Two-electron density-matrix bounds for HNS⁺, (9e, 8o)

The model geometry is Cs, with these bond lengths in Å: N–S 1.47; N–H 1.04. Angle: H–N–S 137°. H is the Coulomb Hamiltonian of 9 electrons in the 8 natural orbitals of a ²A′ CASSCF/cc-pVDZ solution, with 7 inner orbitals (6 a′, 1 a″) kept full. This finite model is defined by its integrals in double precision, and its lower bounds say nothing about the continuum.

Orbitals (Cs labels; main atomic weights):
1 (a′): σ(N–S, N–H); N 2s 65%, S 3p 18%
2 (a′): σ(N–S, N–H); N 2p 59%, S 3p 22%
3 (a′): in-plane π(N–S); N 2p 55%, S 3p 44%
4 (a″): π(N–S); N 2p 52%, S 3p 47%
5 (a′): in-plane π*(N–S); S 3p 58%, N 2p 35%
6 (a″): π*(N–S); S 3p 50%, N 2p 48%
7 (a′): σ*(N–S); S 3p 45%, N 2p 20%
8 (a′): σ*(N–H); H 1s 60%, N 2p 24%

The determinant Φ with occupations |22221000⟩ and unpaired spins up lies at −452.1732 hartree. E is H's lowest doublet eigenvalue, in millihartree (mEh) from there, and −E will be called the correlation energy. How closely does each positivity condition bound E, and what does it forbid?

Energy bounds are rounded outwards (lower ones down, upper ones up). The gaps and percentages that follow come from the printed numbers, and are rounded down where marked ≥.

⟨H⟩ is linear in the one- and two-electron density matrices (the moments), so its minimum under conditions that every state obeys is a lower bound, here certified in interval arithmetic. The minimizing moments are called the optimum. With annihilators a, occupations n = a†a and their total N, ⟨B†B⟩ ≥ 0 for any linear combination B of monomials aa (D), a†a† (Q) or a†a (G). For aaa (T1) or a†aa (T2), the three-electron terms cancel in ⟨B†B + BB†⟩ ≥ 0. With S_z = S = 1/2, the sum rules are ⟨X(N↑ − 5)⟩ = ⟨X(N↓ − 4)⟩ = ⟨XS₊⟩ = 0 for X = 1 or a†a. They fix 10 ↑↑, 20 ↑↓ and 6 ↓↓ electron pairs, and 3, 12 and 6 hole pairs. The 1,596 distinct moments fill blocks of these sizes.
operators | A′ | A″
D, Q, ΔS_z = 0 | 40 | 24
D, Q, ΔS_z = ±1 | 16 | 12
G, ΔS_z = 0 | 80 | 48
G, ΔS_z = ±1 | 40 | 24
T1, ΔS_z = ±1/2 | 120 | 104
T1, ΔS_z = ±3/2 | 26 | 30
T2, ΔS_z = ±1/2 | 408 | 328
T2, ΔS_z = ±3/2 | 120 | 104

H couples Φ by V = 162 mEh to a function with occupations |22201200⟩ that lies Δ = 657 above it, so those two alone reach about Δ/2 − √(V² + Δ²/4) = −38. Full CI (1,204 ²A′ functions) gives a state Ψ with the leading weights |22221000⟩ 0.919, |22201200⟩ 0.026, |22112100⟩ 0.017, |21211110⟩ 0.0038, |22111110⟩ 0.0032, |20221002⟩ 0.0028 and occupations 1.984, 1.975, 1.965, 1.911, 1.026, 0.092, 0.027, 0.020. Ψ proves E ≤ −126.531 and is numerically exact, so a lower bound's gap to that is its own slack. Among cheaper upper bounds, CISD (148 functions) gives −117.8, CISDT (504 functions) gives −118.7 and CISDTQ (936 functions) gives −126.344, with excitations counted by orbital occupations.

In the ladder, Pauli caps each spin orbital at one electron. An eigenvalue is the least value of a condition's mean square over B with coefficients of norm 1, and the last column has those below −10⁻⁵ of the next two conditions, at each optimum.
conditions | E ≥ | gap | gap over −E | seconds | eigenvalues
D | −5622 | 5495.469 | 4343% | 1.5 | Q −3.3, G −15
D+Pauli | −3803 | 3676.469 | 2906% | 1.4 | Q −1.0, G −6.3
DQ | −797 | 670.469 | 530% | 1.3 | G −1.4, T1 −0.31
DG | −153.7 | 27.169 | 21% | 1.6 | Q −0.052, T1 −0.048
DQG | −142.65 | 16.119 | 13% | 1.7 | T1 −0.0088, T2 −0.011
DQG+T1 | −133.18 | 6.649 | 5.3% | 3.1 | T2 −0.0038
DQG+T2 | −127.196 | 0.665 | 0.53% | 23 | T1 −0.00004
DQG+T1+T2 | −127.196 | 0.665 | 0.53% | 24 | –

D alone lets orbital 1 [σ(N–S, N–H)] hold 4.05 electrons, and Pauli closes 33% of the D gap.

The D+Pauli optimum violates Q, for example on orbitals 2 [σ(N–S, N–H)] and 3 [in-plane π(N–S)]. For B = a†₂↑a†₃↑, B†B = (1−n₂↑)(1−n₃↑) = 1 − n₂↑ − n₃↑ + n₂↑n₃↑ has the rounded mean 0.000 in Ψ, but −0.722 in that optimum. In all, Q closes 82% of the D+Pauli gap. Imposing this inequality alone gives E ≥ −3786, or 0.6% of the gain from Q. All of Q on these 2 orbitals gives E ≥ −3760, or 1.4% of that gain.

The DQ optimum violates G, for example on orbitals 7 [σ*(N–S)] and 8 [σ*(N–H)]. For B = a†₈↑a₇↓, B†B = n₇↓(1−n₈↑) = n₇↓ − n₇↓n₈↑ has the mean 0.011 in Ψ, but −0.105 in that optimum. In all, G closes 98% of the DQ gap. Imposing this inequality alone gives E ≥ −795, or 0.3% of the gain from G. All of G on these 2 orbitals gives E ≥ −789, or 1.2% of that gain.

The DG optimum violates Q, for example on orbitals 3 [in-plane π(N–S)] and 5 [in-plane π*(N–S)]. For B = a†₃↓a†₅↑, B†B = (1−n₃↓)(1−n₅↑) = 1 − n₃↓ − n₅↑ + n₃↓n₅↑ has the mean 0.001 in Ψ, but −0.012 in that optimum. In all, Q closes 41% of the DG gap. Imposing this inequality alone gives E ≥ −153.4, or 2.7% of the gain from Q. All of Q on these 2 orbitals gives E ≥ −153.0, or 6.3% of that gain.

The DQG optimum violates T1, for example on orbitals 1 [σ(N–S, N–H)], 4 [π(N–S)] and 6 [π*(N–S)]. Take B₁ = a₄↓a₁↓a₁↑ and B₂ = a₆↓a₆↑a₄↓ (braces are anticommutators).
rounded mean of | Ψ | DQG
{B₁†, B₁} = n₁↑n₁↓n₄↓ + (1−n₁↑)(1−n₁↓)(1−n₄↓) = 1 − n₁↑ − n₁↓ − n₄↓ + n₁↑n₁↓ + n₁↑n₄↓ + n₁↓n₄↓ | 0.9472 | 0.9461
{B₂†, B₂} = n₄↓n₆↑n₆↓ + (1−n₄↓)(1−n₆↑)(1−n₆↓) | 0.0021 | 0.0011
{B₁†, B₂} = [n₄↓ + (1−n₄↓)]a†₁↑a†₁↓a₆↓a₆↑ = a†₁↑a†₁↓a₆↓a₆↑ | −0.0302 | −0.0609
In the last column the cross term's size exceeds the Cauchy–Schwarz limit √(0.9461×0.0011) = 0.0323. For B = B₁ + 11B₂, ⟨B†B + BB†⟩ = 0.9461 + 121×0.0011 − 22×0.0609 = −0.2606, against 0.5369 in Ψ. In all, T1 closes 59% of the DQG gap. Imposing this 2×2 block alone gives E ≥ −142.61, or 0.4% of the gain from T1. All of T1 on these 3 orbitals gives E ≥ −142.54, or 1.2% of that gain.

The DQG optimum violates T2, for example on orbitals 2 [σ(N–S, N–H)], 6 [π*(N–S)] and 8 [σ*(N–H)]. Take B₁ = a†₆↓a₈↑a₂↓ and B₂ = a†₆↑a₈↑a₂↑.
rounded mean of | Ψ | DQG
{B₁†, B₁} = n₂↓(1−n₆↓)n₈↑ + (1−n₂↓)n₆↓(1−n₈↑) = n₆↓ − n₂↓n₆↓ + n₂↓n₈↑ − n₆↓n₈↑ | 0.0063 | 0.0032
{B₂†, B₂} = n₂↑(1−n₆↑)n₈↑ + (1−n₂↑)n₆↑(1−n₈↑) | 0.0053 | 0.0002
{B₁†, B₂} = −[n₈↑ + (1−n₈↑)]a†₂↓a†₆↑a₆↓a₂↑ = −a†₂↓a†₆↑a₆↓a₂↑ | −0.0009 | −0.0024
In the last column the cross term's size exceeds the Cauchy–Schwarz limit √(0.0032×0.0002) = 0.0008. For B = B₁ + B₂, ⟨B†B + BB†⟩ = 0.0032 + 0.0002 − 2×0.0024 = −0.0014, against 0.0098 in Ψ. In all, T2 closes 96% of the DQG gap. Imposing this 2×2 block alone gives E ≥ −142.63, or 0.1% of the gain from T2. All of T2 on these 3 orbitals gives E ≥ −142.62, or 0.2% of that gain.

T2 closes 90% of the DQG+T1 gap. Its eigenvalue −0.0038 at that optimum belongs to B = 0.55 a†₆↑a₆↓a₄↑ + 0.49 n₆↓a₄↓ − 0.27 n₄↑a₄↓ + 0.23 a†₅↓a₆↓a₃↓ + 0.18 a†₄↑a₆↓a₆↑ + …

The optima's moments, here and above, are uncertified. In this selection, n with no arrow counts both spins, and S is an orbital's spin.
rounded mean of | Ψ | DQG+T1+T2 | DQG+T1 | DQG | DQ
n₁ | 1.984 | 1.984 | 1.983 | 1.977 | 1.808
n₂ | 1.975 | 1.974 | 1.972 | 1.971 | 1.722
n₃ | 1.965 | 1.964 | 1.958 | 1.955 | 1.670
n₄ | 1.911 | 1.910 | 1.902 | 1.897 | 1.661
n₅ | 1.026 | 1.027 | 1.028 | 1.025 | 0.939
n₆ | 0.092 | 0.093 | 0.106 | 0.118 | 0.540
n₇ | 0.027 | 0.028 | 0.030 | 0.031 | 0.321
n₈ | 0.020 | 0.021 | 0.022 | 0.026 | 0.339
a†₆↑a†₆↓a₄↓a₄↑ | −0.159 | −0.159 | −0.165 | −0.165 | −0.374
a†₈↑a†₈↓a₂↓a₂↑ | −0.055 | −0.055 | −0.057 | −0.071 | −0.155
a†₇↑a†₇↓a₃↓a₃↑ | −0.034 | −0.035 | −0.044 | −0.052 | −0.095
S₄·S₆ | −0.020 | −0.019 | −0.021 | −0.021 | 0.011
S₃·S₄ | −0.007 | −0.006 | −0.008 | −0.012 | 0.028

So −127.196 ≤ E ≤ −126.531. CISD provably holds at least 117.8/142.65 ≥ 82.5% of the correlation energy by DQG, and 117.8/127.196 ≥ 92.6% by DQG+T1+T2.